Thermal correlation of the spin-½ XY ferromagnet on the quartz net with two types of bond at T = 16

The infinite quartz net has sites A, B and C in each cell (x,y,z). With a bare letter meaning cell 0, the bonds of type 1 are the translates of A–B, A–B(−1,0,0), A–C(−1,0,−1) and A–C(0,−1,−1); those of type 2 are the translates of B–C and B–C(0,−1,0). Each site has Pauli matrices X, Y, Z, and H is the sum of −XᵢXⱼ − YᵢYⱼ over bonds of type 1 and −2 XᵢXⱼ − 2 YᵢYⱼ over bonds of type 2. Bound ⟨X₁X₂⟩, where spin 1 is on B and spin 2 is on C, in any equilibrium state at temperature T = 16 that has all of H's symmetries.

Bounds are rounded outwards (lower ones down, upper ones up), unless marked "about". Gaps come from the printed numbers.

In equilibrium no local operator a can lower the free energy, which gives the energy–entropy balance ⟨a†[H,a]⟩/T ≥ ⟨a†a⟩ ln(⟨a†a⟩/⟨aa†⟩). The right side is convex, and so at least its tangent (1 + t)⟨a†a⟩ − c⟨aa†⟩ whenever c ≥ eᵗ.

Number the nearby sites 3 = A, 4 = A(1,0,0), 5 = C(0,−1,0), 6 = A(1,0,1), 7 = A(0,1,1), 8 = B(0,1,0). Then [H, X₁] = 2iZ₁Y₃ + 2iZ₁Y₄ + 4iZ₁Y₂ + 4iZ₁Y₅ and [H, Z₁] = 2iY₁X₃ − 2iX₁Y₃ + 2iY₁X₄ − 2iX₁Y₄ + 4iY₁X₂ − 4iX₁Y₂ + 4iY₁X₅ − 4iX₁Y₅, and so on. Symmetry, with complex conjugation, reduces the averages needed below to m₁ = ⟨X₁X₂⟩, m₂ = ⟨Z₁Z₂⟩, m₃ = ⟨X₁X₃⟩, m₄ = ⟨X₂X₄⟩, m₅ = ⟨X₂X₃⟩ and m₆ = ⟨X₂X₅⟩. Each inequality is scaled to whole numbers.

For a lower bound:
a = X₁X₂ + Y₁Y₂ − Z₁Z₂ has ⟨a†a⟩ = 3 + 4m₁ − 2m₂, ⟨aa†⟩ = 3 + 4m₁ − 2m₂ and ⟨a†[H,a]⟩ = 32m₁ + 32m₃ + 16m₄ + 16m₅ + 32m₆, and with t = 0, c = 1 gives 2m₁ + 2m₃ + m₄ + m₅ + 2m₆ ≥ 0.
a = X₂ + X₁ − iY₁Z₂ − iZ₁Y₂ has ⟨a†a⟩ = 4 + 4m₂, ⟨aa†⟩ = 4 + 8m₁ − 4m₂ and ⟨a†[H,a]⟩ = −16 + 32m₁ − 16m₂ + 32m₃, and with t = 1/4, c = 9/7 gives −3 + 43m₁ − 39m₂ + 7m₃ ≥ 0.
a = Z₂ − iX₁Y₂ + iY₁X₂ − Z₁ has ⟨a†a⟩ = 4 − 8m₁ − 4m₂, ⟨aa†⟩ = 4 + 8m₁ − 4m₂ and ⟨a†[H,a]⟩ = −32 + 96m₁ + 32m₂ + 32m₃ − 16m₄ − 16m₅ − 32m₆, and with t = 1/4, c = 9/7 gives −13 + 184m₁ + 13m₂ + 14m₃ − 7m₄ − 7m₅ − 14m₆ ≥ 0.
Added with weights 18, 1, 3, these make −42 + 631m₁ + 85m₃ − 3m₄ − 3m₅ − 6m₆ ≥ 0. As no m exceeds 1 in size, m₁ ≥ −55/631, about −0.087.

For an upper bound:
a = X₂ + X₁ + iY₁Z₂ + iZ₁Y₂ has ⟨a†a⟩ = 4 + 8m₁ − 4m₂, ⟨aa†⟩ = 4 + 4m₂ and ⟨a†[H,a]⟩ = 16 + 64m₁ − 16m₂ + 32m₃ + 16m₄ + 16m₅ + 32m₆, and with t = 1, c = 11/4 gives 4 − 12m₁ + 18m₂ + 2m₃ + m₄ + m₅ + 2m₆ ≥ 0.
a = Z₂ + iX₁Y₂ − iY₁X₂ − Z₁ has ⟨a†a⟩ = 4 + 8m₁ − 4m₂, ⟨aa†⟩ = 4 − 8m₁ − 4m₂ and ⟨a†[H,a]⟩ = 32 + 96m₁ − 32m₂ + 32m₃ + 16m₄ + 16m₅ + 32m₆, and with t = 3/2, c = 9/2 gives 10 − 50m₁ − 10m₂ + 2m₃ + m₄ + m₅ + 2m₆ ≥ 0.
Added with weights 4, 7, these make 86 − 398m₁ + 2m₂ + 22m₃ + 11m₄ + 11m₅ + 22m₆ ≥ 0. As no m exceeds 1 in size, m₁ ≤ 77/199, about 0.387.

Imposing this for every a on k connected sites, at 12 equally spaced t up to ±0.55, with stationarity and positive density matrices on k + 1 sites, is a semidefinite program. Gaps are relative to a 14-site cluster's uncertified 0.12.
k | shapes of k sites | unknown averages | m₁ ≥ | m₁ ≤ | gap | time
1 | 2 | 4 | −0.502 | 1.000 | 1252% | 0.1 s
2 | 2 | 18 | 0.074 | 0.189 | 96% | 0.1 s
3 | 7 | 238 | 0.096 | 0.160 | 53% | 4 s

At k = 3, the range is [−0.708, 0.708] without the balance inequalities, [0.093, 0.297] with only the negative t, [0.082, 0.161] with only the positive t, and [0.095, 0.165] with four t up to ±0.45. Leaving out stationarity changes neither end by as much as 0.001. At other temperatures, with the t spaced to suit, it is [0.029, 0.033] at T = 64, [0.056, 0.069] at T = 32, [0.129, 0.406] at T = 8 and [0.104, 0.685] at T = 4.